Building the Kantorovich potential of three atoms on 10 sites of a diamond lattice

A finite lattice model has three atoms, at most one per site. With coordinates in units of 1/√3, the sites are A (3,4,0), B (2,3,1), C (1,0,2), D (3,2,2), E (2,1,3), F (0,3,3), G (4,3,3), H (1,2,4), J (0,1,5), K (2,3,5). The soft-core pair energy 100/(1 + r⁶/64) is rounded to w = 98, 77, 56, 30, 20, 11, 8, 2 at squared distances r² = 1, 8/3, 11/3, 16/3, 19/3, 8, 9, 43/3. The mean occupations are ρ = A 0.05, B 0.35, C 0.2, D 0.45, E 0.55, F 0.35, G 0.25, H 0.45, J 0.1, K 0.25. A plan is a mixture of configurations (lists of occupied sites) with these means, and V is the least mean repulsion of any plan. No quantum state with these occupations has less.

The pair energies are
   B  C  D  E  F  G  H  J  K
A 98 11 77 20 20 56 11  2  8
B    56 98 77 77 77 56 11 30
C       77 98 56 20 77 56 20
D          98 56 98 77 20 56
E             77 77 98 77 77
F                30 98 77 77
G                   56 11 77
H                      98 98
J                         77

Given any potential u on the sites, call a configuration's repulsion minus its sum of u its net energy. If c is the lowest of the 120 net energies, averaging gives V ≥ c + Σ u_i ρ_i. Start from the Hartree potential Σ_{j≠i} w_ij ρ_j, rounded: u = A 110, B 183, C 179, D 202, E 209, F 185, G 176, H 207, J 160, K 180. The lowest is BCK, with c = 106 − 183 − 179 − 180 = −436, so V ≥ −436 + 574.1 = 138.1.

If every lowest configuration has at most k atoms in a set S, but ρ(S) > k, raising u on S by δ gains δ(ρ(S) − k), until a fuller configuration ties. Each step scans many sets for an S with a large gain. It lists the configurations that are lowest, then one that ties with them soonest and its present net energy.
1. S = BDEFGHK has ρ = 2.65 but gets 2 from BCK. BEK has 3 there, at 184 − 183 − 209 − 180 = −388, so δ = 48. Now u = (110, 231, 179, 250, 257, 233, 224, 255, 160, 228), c = −532, V ≥ 169.3.
2. S = CDEHJ has ρ = 1.75 but gets 1 from BCK, BEK. BDJ has 2 there, at 129 − 231 − 250 − 160 = −512, so δ = 20. Now u = (110, 231, 199, 270, 277, 233, 224, 275, 180, 228), c = −552, V ≥ 184.3.
3. S = ADFGHK has ρ = 1.8 but gets 1 from BCK, BDJ, BEH, BEK. BHK has 2 there, at 184 − 231 − 275 − 228 = −550, so δ = 2. Now u = (112, 231, 199, 272, 277, 235, 226, 277, 180, 230), c = −554, V ≥ 185.9.
4. S = A has ρ = 0.05 but gets none from BCK, BDJ, BEH, BEK, BHK, CFG, EFG, FGH. AEH has 1 there, at 129 − 112 − 277 − 277 = −537, so δ = 17. Now u = (129, 231, 199, 272, 277, 235, 226, 277, 180, 230), c = −554, V ≥ 186.75.
5. S = CDEFHJK has ρ = 2.35 but gets 2 from AEH, BCK, BDJ, BEH, BEK, BHK, CFG, EFG, FGH. DEF has 3 there, at 231 − 272 − 277 − 235 = −553, so δ = 1. Now u = (129, 231, 200, 273, 278, 236, 226, 278, 181, 231), c = −556, V ≥ 187.1.

The lowest configurations can now be mixed into ρ, and such a plan attains the bound:
probability | configuration | repulsion | sum of u
0.25 | DEH | 98 + 77 + 98 = 273 | 829
0.25 | EFG | 77 + 77 + 30 = 184 | 740
0.2 | BCK | 56 + 30 + 20 = 106 | 662
0.1 | BDJ | 98 + 11 + 20 = 129 | 685
0.1 | DFH | 56 + 77 + 98 = 231 | 787
0.05 | AEH | 20 + 11 + 98 = 129 | 685
0.05 | BHK | 56 + 30 + 98 = 184 | 740
Hence V = 0.25·273 + 0.25·184 + 0.2·106 + 0.1·129 + 0.1·231 + 0.05·129 + 0.05·184 = 187.1, which is 99.89 below the mean field, Σ_{i<j} w_ij ρ_i ρ_j ≈ 286.99. Relative to that 99.89, the gap was 49% initially, 18% after step 1, 1.2% after step 3 and 0.35% after step 4.

Since c doesn't depend on ρ, the same u is a tangent bound for every other density:
charge moved | tangent bound | exact | an optimal plan
0.05 from K to A | 187.1 − 0.05·102 = 182 | 182.25 | 0.25 EFG + 0.2 BCK + 0.2 DEH + 0.1 AEH + 0.1 BDJ + 0.1 DFH + 0.05 BDH
0.2 from F to K | 187.1 − 0.2·5 = 186.1 | 187.1 | 0.25 DEH + 0.15 BHK + 0.15 EFG + 0.1 BCK + 0.1 BEK + 0.1 CDK + 0.1 DGJ + 0.05 AEH
0.2 from G to A | 187.1 − 0.2·97 = 167.7 | 167.7 | 0.25 AEH + 0.2 BCK + 0.2 DEF + 0.1 BDJ + 0.1 DFH + 0.05 BHK + 0.05 DEH + 0.05 EFG
0.35 from B to F | 187.1 + 0.35·5 = 188.85 | 201.25 | 0.25 EFG + 0.2 CFK + 0.15 DEH + 0.15 DFH + 0.1 DHJ + 0.05 AEH + 0.05 DEF + 0.05 EFK